A local average in the hard-core lattice gas on the checkerboard lattice

The infinite checkerboard lattice has sites A and B in each cell (x,y). The bonds are A–A(1,0), A–B, A–B(1,0), A–B(0,−1), A–B(1,−1), B–B(0,1) and their translates, where a bare letter means cell 0. Each site holds n = 0 or 1 particles. The Boltzmann weight has a factor (1 − nᵢnⱼ) for each bond and (1/3)^nᵢ for each site. Bound ⟨nᵢ⟩ on site B, averaged over the lattice's symmetries, in any periodic Gibbs state.

Bounds are rounded outwards (lower ones down, upper ones up), and the gaps between them come from the printed numbers.

Averaging over lattice symmetries keeps a state Gibbs. In a Gibbs state any finite set of free sites has Boltzmann probabilities given its boundary (the Dobrushin–Lanford–Ruelle equations), but the boundary's distribution is unknown. So any quantity's average lies between its least and greatest conditional mean, and terms that average to zero by symmetry may be added to it first. The tables give these conditional means, with one boundary state for each distinct row of means, and in each ⟨X⟩ is the wanted average. Boundary states that break an exclusion, or leave the free sites no allowed state, cannot occur and are left out.

Let site 0 = A be free, with the boundary 1 = A(1,0), 2 = A(−1,0), 3 = B, 4 = B(1,0), 5 = B(0,−1), 6 = B(1,−1). Take X = n₀ and Y = (n₁ + n₂ + n₃ + n₄ + n₅ + n₆)/6. By symmetry ⟨X⟩ = ⟨Y⟩.
boundary | odds 0:1 | X | Y | X − (3/5)(X − Y) | X − (3/7)(X − Y)
000000 | 3:1 | 1/4 | 0 | 1/10 | 1/7
000001 | 1:0 | 0 | 1/6 | 1/10 | 0.071
000011 | 1:0 | 0 | 1/3 | 0.200 | 1/7
X − (3/5)(X − Y) is least at 000000 and 000001, so ⟨X⟩ ≥ 1/10. X − (3/7)(X − Y) is greatest at 000000 and 000011, so ⟨X⟩ ≤ 1/7.

Let sites 0 = A and 1 = A(1,0) be free, with the boundary 2 = A(−1,0), 3 = B, 4 = B(1,0), 5 = B(0,−1), 6 = B(1,−1), 7 = A(2,0), 8 = B(2,0), 9 = B(2,−1). Take X = (n₀ + n₁)/2, Y = (n₂ + n₃ + n₄ + n₅ + n₆ + n₇ + n₈ + n₉)/8 and V = (n₄ + n₆)/2. By symmetry ⟨X⟩ = ⟨Y⟩ and ⟨X⟩ = ⟨V⟩.
boundary | odds 00:01:10 | X | Y | V | X − (2/5)(X − Y) − (1/10)(X − V) | X − (12/31)(X − Y) + (1/31)(X − V)
00000000 | 3:1:1 | 1/5 | 0 | 0 | 1/10 | 4/31
00000001 | 3:0:1 | 1/8 | 1/8 | 0 | 0.113 | 4/31
00001000 | 1:0:0 | 0 | 1/8 | 1/2 | 1/10 | 0.032
00001001 | 1:0:0 | 0 | 1/4 | 1/2 | 0.150 | 0.081
00010001 | 1:0:0 | 0 | 1/4 | 0 | 1/10 | 0.097
00011001 | 1:0:0 | 0 | 3/8 | 1/2 | 0.200 | 4/31
X − (2/5)(X − Y) − (1/10)(X − V) is least at 00000000, 00001000 and 00010001, so ⟨X⟩ ≥ 1/10. X − (12/31)(X − Y) + (1/31)(X − V) is greatest at 00000000, 00000001 and 00011001, so ⟨X⟩ ≤ 4/31.

Using every such identity gives a linear program for the boundary states' probabilities. Each row below adds one set of free sites, which replaces any that it contains. Gaps are relative to |⟨nᵢ⟩|, which is 0.113 at the last row's midpoint.
region added | unknowns | ⟨nᵢ⟩ ≥ | ⟨nᵢ⟩ ≤ | gap | time
each single site | 7 | 0.100 | 0.143 | 38% | 0.01 s
A, A(1,0) | 17 | 0.100 | 0.130 | 27% | 0.01 s
B(0,−1), A | 41 | 0.106 | 0.118 | 11% | 0.03 s
A, B, A(0,1) | 68 | 0.1068 | 0.1158 | 8.0% | 0.03 s
A, A(1,0), A(2,0) | 94 | 0.1078 | 0.1158 | 7.1% | 0.06 s
A, B, B(1,0), A(0,1) | 58 | 0.1078 | 0.1158 | 7.1% | 0.04 s
A, B, A(1,0), B(1,0), A(0,1) | 241 | 0.1126 | 0.1142 | 1.4% | 0.4 s
A, B, A(1,0), B(2,0), A(0,1), A(1,1) | 367 | 0.1126 | 0.1142 | 1.4% | 0.9 s
A, B, B(1,0), A(0,1), B(0,1), B(1,1), A(0,2) | 142 | 0.1126 | 0.1142 | 1.4% | 0.1 s
A(1,−1), B(1,−1), B(2,−1), A, B, A(1,0), B(1,0), A(0,1) | 297 | 0.11286 | 0.11374 | 0.78% | 0.7 s

In row 9, the range is [0.0000, 0.2501] from one region and its own symmetries alone, [0.1068, 0.1205] with identities between single sites and [0.1124, 0.1150] with those between pairs. The largest shifts, in total variation, that each neighbour alone can cause in a site's distribution sum to as much as 6×1/4 = 1.50, so Dobrushin's criterion does not apply. With the weight (1/3)^(nᵢ) changed to w^(nᵢ), row 9 gives [0.0697, 0.0701] at w = 1/8, [0.0899, 0.0906] at w = 1/5, [0.1300, 0.1330] at w = 1/2 and [0.1417, 0.1460] at w = 2/3.